Torsional levels of 2-methoxythiophene

Let φ be the S–C–O–C dihedral angle of 2-methoxythiophene (SMILES COc1cccs1). In cm⁻¹, on 2π-periodic functions,

H = −(d/dφ)F(d/dφ) + V, F = 1.16 − 0.04 cos φ + 0.1 cos 2φ,
V = 459 + 31 cos φ − 260 cos 2φ + 81 cos 3φ − 74 cos 4φ + 13 cos 5φ.

V was fitted to MP2/def2-TZVP energies along a relaxed scan (rms error 6 cm⁻¹), and F to the inverse reduced moment of inertia; the rounded numbers define H. Let E₀ < E₁ < … be the levels whose states are even in φ. Bound the ground level E₀ and the spacings above it, and find what they prove about the shape of 2-methoxythiophene. All claims are about this model, not about experiment.

Bounds, including derived ones, the tabulated min U and any figure marked "at least", are rounded outwards (lower ones down, upper ones up). Percentages come from the printed numbers.

Between 0° and 180°, V peaks at 113° (693.9). The well at 0° has V = 250.00 and V″ = 1139.0, so its harmonic quantum is √(2·1.2200·1139.0) = 52.72 and its harmonic ground level 276.36. The well at 180° has V = 0.00 and V″ = 3309.0, so its harmonic quantum is √(2·1.3000·3309.0) = 92.75 and its harmonic ground level 46.38.

For any S(φ), Barta's inequality with exp S gives E₀ ≥ min U, where U = V − (FS′)′ − FS′². A cosine series S makes U a polynomial in cos φ, whose minimum is checked by Sturm's theorem.

S = −23.8 cos φ gives U ≈ 144.6 + 10.2 cos φ + 41.2 cos 2φ + 71.8 cos 3φ − 59.8 cos 4φ + 13.0 cos 5φ, with the minima 34.8 at 83° and 30.9 at 180°.

S = −18.52856 cos φ + 4.075242 cos 2φ gives a U with the minima 247 at 0°, 45.278396 at 168° and 45.278386 at 180°.

cosines in S | best min U found | distance to the upper bound 45.279047, relative to the zero-point energy 45.3 | time
1 | 30.9 | 32% | 70 ms
2 | 45.27838 | 0.0015% | 100 ms

Excited levels need another argument. Keep cos mφ for m ≤ M. Within the omitted waves H ≥ 1.05m², and only the first 5 of them couple back, so a finite matrix bounds every level from below. That floor passes E₂ only from m ≈ √(275.7/1.05) = 16.2. The upper ends are Ritz values, and the results after this table use M = 36. Rows that would repeat the one above are left out.

M | E₀ | E₂ | time
4 | [−79, 117] | [49, 508] | 7 ms
8 | [−16, 57] | [93, 338] | 10 ms
12 | [40.0, 46.4] | [169, 276] | 10 ms
16 | [45.18, 45.34] | [260, 276] | 10 ms
20 | [45.2778, 45.2802] | [275.656843, 275.656847] | 20 ms
24 | [45.279037, 45.279060] | [275.656845, 275.656846] | 30 ms
28 | [45.279046, 45.279048] | [275.656845, 275.656846] | 30 ms
32 | [45.279046, 45.279047] | [275.656845, 275.656846] | 30 ms

In this table Barta's bound with 2 cosines is passed at M = 24. The lowest harmonic level, 46.38, is too high by at least 1.0.

With E₁ in [218.5695, 218.5696], the spacing E₁ − E₀ is 173.29 to 173.30. The same truncation works in the other sector, where the bounds are subtracted before rounding. Among sin mφ, the lowest level is 88.734 to 88.735 above E₀. E₀ is about 648.6 below the lowest peak, at 113°.

Which levels belong to the well at 0°? A Ritz vector's residual, over the certified distance to the neighbouring levels, bounds the error in any probability (Davis–Kahan), here by 2×10⁻⁵. The weights from 0° to 113°, with its symmetric images, are:

level | energy | weight
E₀ | [45.279046, 45.279047] | ≤ 0.001
E₁ | [218.5695, 218.5696] | ≤ 0.001
E₂ | [275.656845, 275.656846] | ≥ 0.999

So E₂ is the first of these levels to lie mostly in that range, and it is below the well's rim, 693.9. That conformer of 2-methoxythiophene is 230.37 to 230.38 cm⁻¹ above the ground level. Against the well at 180°, the minima alone would say 250.00, and the harmonic levels 229.98.

Gaps and ratios use the printed bounds unless stated. Intermediate decimals and uncertified values are each rounded from full precision.